Certified correlations of a spin-(3/2, ½) Heisenberg strip with two sites and one square per cell

Each cell n ∈ ℤ has spins aₙ and bₙ of lengths 3/2 and ½ (ħ = 1), and

H = Σₙ [aₙ·bₙ + bₙ·aₙ₊₂ + aₙ·aₙ₊₁].

Bound the mean of O = aₙ·bₙ, averaged over n, in every ground state, and then other correlations.

Bounds, including those on probabilities, are rounded outwards (lower ones down, upper ones up). Widths and probabilities come from the printed bounds.

The spectrum of O runs from −1.25 to 0.75. A matrix-product state of bond dimension χ = 48 has energy at most U = −4.4907 per cell. A ground state of H is a trial state for H + tΣₙO, so if that operator's energy is at least L(t), then t⟨O⟩ ≥ L(t) − U.

For t = 2, that operator is the sum of the translates of

K = 1.75 a₂·b₂ + 1.25 a₃·b₃ + 0.35 b₁·a₃ + 0.65 b₂·a₄ + 0.55 a₂·a₃ + 0.45 a₃·a₄.

The lowest sectors of K begin at −5.299 for total spin 0, −6.453 for 1 and −6.9174 for 2. So ⟨O⟩ ≥ (−6.918 + 4.4907)/2 ≥ −1.214.

For t = −1, take

K = 0.8 b₁·a₃ + 0.2 b₂·a₄ + 0.5 a₂·a₃ + 0.5 a₃·a₄.

The cluster also holds b₃, which this operator leaves free but the sectors count. The lowest sectors of K begin at −3.897 for total spin 1, −3.897 for 2 and −3.560 for 3. So ⟨O⟩ ≤ (−3.897 + 4.4907)/(−1) ≤ −0.593.

Averaged over translations, any state's density matrix on the consecutive sites a₁, b₁, a₂, b₂, a₃, b₃, a₄, b₄ (written a₁…b₄) has equal marginals on its first and last six spins. Minimizing the energy over all such matrices, at round values of t picked with hindsight from the optimization below, gives:

t | L(t) | ⟨O⟩
−2 | −3.497 | ≤ −0.496
−1 | −3.847 | ≤ −0.643
−0.5 | −4.249 | ≤ −0.483
2 | −6.884 | ≥ −1.197
5 | −10.450 | ≥ −1.192
10 | −16.584 | ≥ −1.210

With t optimized for each side, and shown rounded, the interval closes as follows. Each row rests on separate certificates, which are not printed. At infinite t, H drops out, which leaves a bound on O alone, such as an end of its spectrum. Widths are fractions of the operator's spectral range.

best cluster tried of each length, by L(0) | L(0) | best t (lower, upper) | ⟨O⟩ | width | time
b₁…a₃ | −5.687 | ∞, −1.478 | −1.25 to −0.327 | 46% | 0.1 s
a₁…a₃ | −4.866 | 4.27, −1.293 | −1.204 to −0.446 | 38% | 0.2 s
b₁…a₄ | −4.714 | 3.23, −1.116 | −1.195 to −0.633 | 28% | 0.2 s
b₁…b₄ | −4.714 | 3.24, −1.174 | −1.187 to −0.650 | 27% | 0.3 s
a₁…b₄ | −4.714 | 3.24, −1.174 | −1.187 to −0.650 | 27% | 4 s

Without any U, a₁…b₄ allows −1.25 to 0.75; with U = −3.74999 (χ = 1), −1.25 to −0.169; with U = −4.206 (χ = 2), −1.238 to −0.445; with U = −4.389 (χ = 4), −1.213 to −0.569.

The same method bounds other means. The last two columns, from the density matrix that gives L(0) and from the trial state, are uncertified.

operator | spectral range | proved on a₁…b₄ | width | at L(0) | trial state
aₙ·bₙ | 2 | −1.187 to −0.650 | 27% | −0.979 | −0.926
aₙ·aₙ₊₁ | 6 | −2.898 to −2.490 | 6.8% | −2.755 | −2.638
bₙ·aₙ₊₁ | 2 | 0.518 to 0.75 | 12% | 0.735 | 0.734
bₙ·bₙ₊₁ | 1 | −0.398 to −0.050 | 35% | −0.255 | −0.237
aₙ·bₙ₊₁ | 2 | 0.477 to 0.75 | 14% | 0.735 | 0.643
aₙ·aₙ₊₂ | 6 | 1.703 to 2.25 | 9.1% | 2.250 | 1.942
bₙ·bₙ₊₂ | 1 | 0.119 to 0.25 | 13% | 0.250 | 0.218
aₙ·bₙ₊₂ | 2 | −1.187 to −0.383 | 40% | −0.979 | −0.580
bₙ·aₙ₊₃ | 2 | 0.466 to 0.75 | 14% | 0.735 | 0.644

These averages over n have consequences. The spins aₙ and bₙ add up to 1 with mean probability 70.0 to 96.9%. The spins aₙ and aₙ₊₁ are entangled for at least some n, as −2.49 < −2.25, the limit for separable states.